Band bottom of a body-centred tetragonal array of antidots with space group I4₁/amd

A particle in the infinite continuum has H = −∇²/(4π²) + V. The cell is spanned by perpendicular vectors of lengths 1, 1 and 1.5, with the extra translation (1/2, 1/2, 1/2). With centres in fractional coordinates, V = 6 in balls of radius 0.14 centred at (0, 0, 0.3), (0, 0, 0.7), (0, 1/2, 0.3), (0, 1/2, 0.7), (1/4, 1/4, 0.05), (1/4, 1/4, 0.45), (1/4, 3/4, 0.55) and (1/4, 3/4, 0.95); and V = 0 elsewhere. Bound its least energy E₀.

Bounds are rounded outwards (lower ones down, upper ones up), and each term in a sum's upper bound is rounded up. Percentage widths come from the printed numbers.

The balls fill f = 16×(4π/3)×0.14³/1.5 ≈ 0.122603 of the cell. So ⟨V⟩ ≈ 0.7356, its variance is σ² ≈ 3.8726, and 0 ≤ E₀ ≤ 0.736. Wave vectors are listed in the reciprocal basis, so exp(2πi G·r) is periodic for integers G = (h, j, l) with h + j + l even, and |G|² = h² + j² + (4/9)l². The ground state is periodic, and every wave but the constant has kinetic energy t = |G|² ≥ 13/9. Temple's bound is ⟨V⟩ − σ²/(13/9 − ⟨V⟩) ≥ −4.73, no better than min V. Capping all those t at 13/9 lowers H to 13/9 + V minus 13/9 times the projector on the constant. So E is a lower bound if 13/9 + V − E is positive, with harmonic mean at least 13/9. At E = 0.145 that mean is 1/(0.122603/(13/9 + 5.855) + 0.877397/(13/9 − 0.145)) ≈ 1.4451.

The Fourier coefficients are V(G) = V f F S, where F = 3(sin x − x cos x)/x³ at x = 2π|G| × radius, and S is the mean of exp(−2πi G·r) over the centres. Let w sum |V(G)|² over a set of equivalent G, so that by Parseval the w total σ². Among the first shells, it vanishes for (0, 0, 2), (1, 1, 0), (1, 1, 2) and (2, 0, 0). Off the constant, H ≥ t, so by the Schur complement any E below 13/9 with Σ w/(t − E) ≤ ⟨V⟩ − E is a lower bound. Try E = 0.077, with F and w calculated from unrounded values:

G | count | t | x | F | S | w | w/(t − 0.077) ≤
(1, 0, 1) | 8 | 13/9 | 1.06 | 0.893 | −0.155 | 0.08234 | 0.0603
(1, 0, 3) | 8 | 5 | 1.97 | 0.663 | 0.405 | 0.31128 | 0.0633
(2, 1, 1) | 16 | 49/9 | 2.05 | 0.637 | 0.155 | 0.08397 | 0.0157
(2, 0, 2) | 8 | 52/9 | 2.11 | 0.619 | −0.809 | 1.0846 | 0.1903

The remaining 2.31041, or 60% of σ², has t ≥ 64/9 and adds at most 0.3285. The total, 0.6581, is under ⟨V⟩ − E ≥ 0.6586, so E₀ ≥ 0.077, which is worse than 0.145.

Now keep all waves below t = Λ, and write [g] for a function's matrix in them. Schur's bound subtracts ([V²] − [V]²)/(Λ − E) from [V]. Capping the kinetic energy at Λ replaces [V] by [1/(Λ + V − E)]⁻¹ − Λ + E, since a positive g is at least [1/g]⁻¹. Either way, E is a lower bound if t plus that matrix has no eigenvalue below E.

waves | Λ | Ritz (upper) | Schur | capped | width/(⟨V⟩ − E₀) | time
1 | 13/9 | 0.74 | −0.91 | 0.14 | 204% | 4 ms
15 | 34/9 | 0.67 | −0.22 | 0.28 | 132% | 5 ms
59 | 64/9 | 0.50 | 0.31 | 0.37 | 44% | 10 ms
153 | 121/9 | 0.449 | 0.401 | 0.411 | 13% | 38 ms
379 | 229/9 | 0.445 | 0.422 | 0.425 | 6.8% | 0.2 s
975 | 421/9 | 0.4408 | 0.4324 | 0.4329 | 2.7% | 2.1 s

So 0.4329 ≤ E₀ ≤ 0.4408. The table's percentages take ⟨V⟩ − E₀ as 0.2948. From 153 waves on, the width falls about as Λ^−1.3. The Ritz state has kinetic energy 0.18, and 4.3% of its weight in the balls, which fill 12%.

Second-order perturbation theory has Σw/t ≈ 0.05700 + 0.06226 + 0.01542 + 0.18772, plus at most 0.3250. Its energy, in [0.088, 0.414], is provably too low.

At other strengths:

V scaled by | ⟨V⟩ | capped, one wave | E₀ from 379 waves
−1 | −0.736 | −4.778 | [−1.601, −1.526]
0.25 | 0.184 | 0.093 | [0.1566, 0.1586]
1 | 0.736 | 0.145 | [0.425, 0.445]
4 | 2.942 | 0.168 | [0.72, 0.84]